Certifying the spin gap of a 12-site piece of the triangular lattice in the Hubbard model

The sites, with one orbital each, lie on a triangular grid:

         1
   2   3   4   5
 6       7       8
   9  10      11  12

The 15 nearest-neighbour bonds are 2–3–4–5, 9–10, 11–12, 1–3, 1–4, 2–6, 3–7, 4–7, 5–8, 6–9, 7–10, 8–11 and 8–12. The Hamiltonian is H = −t Σ hᵢⱼ + U Σ nᵢ↑nᵢ↓, where hᵢⱼ = Σσ (c†ᵢσ cⱼσ + h.c.) hops along a bond. Here t = −1 and U = 2, so energies are in units of |t|.

For 12 electrons in this finite lattice model, E(S) is the lowest energy with total spin S. Which spin lies lowest, and by how much?

Bounds are rounded outwards (lower ones down, upper ones up). Gaps and percentages come from the rounded numbers.

The one-electron levels are −2.143, −1.905, −1.263, −1.255, −1, −0.726, 0.037, 0.544, 1.043, 1.592, 2.166 and 2.910, so 12 free electrons close a shell below a gap of 0.763. Site by site, the frontier orbitals are (0.26, 0.30, 0.21, −0.40, 0.13, −0.43, −0.32, 0.31, 0.01, 0.42, −0.18, −0.18) at −0.726 and (0.68, −0.38, −0.07, 0.09, −0.22, 0.05, −0.39, −0.10, 0.39, −0.04, 0.11, 0.11) at 0.037. The odd ring on sites 3, 4 and 7 puts the graph outside Lieb's theorem. The table has the first four of the seven possible spins.

S | multiplets | free electrons | E(S) ≤ (Lanczos vector)
0 | 226,512 | −16.58 | −11.146
1 | 382,239 | −15.82 | −10.699
2 | 196,625 | −14.28 | −9.694
3 | 44,044 | −11.98 | −8.071

The trial states suggest Δ = E(1) − E(0) ≈ 0.447, but a positive lower bound on Δ needs a lower bound on E(1) above −11.146. We minimize ⟨H⟩ over moments for which ⟨A†B⟩ is a positive semidefinite matrix, and verify the dual solution in interval arithmetic. The sector enters as ⟨A†Z⟩ = 0 for Z = Σnᵢ − 12 and the total Sᶻ − S and S⁺, which annihilate a multiplet's top state. Moments are averaged over the symmetry (11↔12). Rung 0 draws A and B from 1, cᵢσ, nᵢ, nᵢ↑nᵢ↓, cᵢ↑cᵢ↓ and the spins Sᵢ, and each later rung adds a family, all together with adjoints, spin-rotated images and i ↔ j.

rung | added | moments | seconds | E(0) ≥ | E(1) ≥ | Δ ≥ | Δ ≤
0 | – | 413 and 758 | 0.4 | −15.949 | −15.544 | −4.398 | 5.250
1 | nᵢ↓cᵢ↑ on the 12 sites | 580 and 1092 | 0.7 | −11.862 | −11.410 | −0.264 | 1.163
2 | Sᶻᵢcⱼ↑ + S⁻ᵢcⱼ↓ on the 15 bonds | 1377 and 2756 | 7.4 | −11.390 | −10.997 | 0.149 | 0.691

Rung 2 is the first to prove Δ > 0, and the last bracket is 121% as wide as the expected gap. For the other spins, rung 1 without the condition on S⁺ gives E(S) ≥ −10.310 for all S ≥ 2. So the ground state is a singlet, and these bounds put every other spin at least 0.149 higher. The differences of each rung's two lower bounds, 0.452 and 0.393 from rung 1 on, are only estimates. At rung 1, a rotation-invariant mixture with only ⟨S²⟩ ≥ 2 has 580 moments and gives E(1) ≥ −11.862, a loss of 0.452. Keeping Sᶻ = 1 but dropping the condition on S⁺ gives −11.410, with no loss at these digits.

Some uncertified moments at rung 2, beside the symmetry-averaged trial states', are:

moment | S = 0, optimum | S = 0, trial | S = 1, optimum | S = 1, trial
⟨Sᶻ₁⟩ | 0.000 | 0.000 | 0.270 | 0.332
⟨Sᶻ₂⟩ | 0.000 | 0.000 | 0.087 | 0.101
⟨Sᶻ₃⟩ | 0.000 | 0.000 | 0.012 | −0.002
⟨Sᶻ₄⟩ | 0.000 | 0.000 | 0.071 | 0.135
⟨Sᶻ₅⟩ | 0.000 | 0.000 | 0.039 | −0.012
⟨Sᶻ₆⟩ | 0.000 | 0.000 | 0.054 | 0.054
⟨Sᶻ₇⟩ | 0.000 | 0.000 | 0.082 | 0.089
⟨Sᶻ₈⟩ | 0.000 | 0.000 | 0.066 | 0.135
⟨h₁₃⟩ | −0.743 | −0.655 | −0.872 | −0.931
⟨h₁₄⟩ | −1.101 | −1.219 | −0.756 | −0.585
⟨h₂₃⟩ | −1.125 | −1.140 | −1.111 | −1.139
⟨h₂₆⟩ | −1.211 | −1.220 | −1.164 | −1.160
⟨h₃₄⟩ | −0.734 | −0.764 | −0.652 | −0.596
⟨h₃₇⟩ | −0.889 | −0.937 | −0.811 | −0.807
⟨h₄₅⟩ | −1.055 | −1.027 | −1.086 | −1.095
⟨h₄₇⟩ | −0.550 | −0.446 | −0.774 | −0.834
electrons per orbital at −1.000 | 1.901 | 1.940 | 1.681 | 1.927
electrons per orbital at −0.726 | 1.744 | 1.890 | 1.317 | 1.077
electrons per orbital at 0.037 | 0.316 | 0.146 | 0.890 | 1.002
electrons per orbital at 0.544 | 0.102 | 0.081 | 0.169 | 0.085

For other values of U the first rungs give these lower bounds on Δ.

U | E(0) ≤ | E(1) ≤ | difference | rung 1 | rung 2
−8 | −52.723 | −47.766 | 4.957 | 2.648 | 3.075
−2 | −23.624 | −22.376 | 1.248 | 0.598 | 0.752
1 | −13.659 | −13.064 | 0.595 | 0.373 | 0.500
4 | −7.537 | −7.263 | 0.274 | −1.234 | −0.354
8 | −4.284 | −4.099 | 0.185 | −1.452 | −0.401
16 | −2.237 | −2.137 | 0.100 | −0.964 | −0.219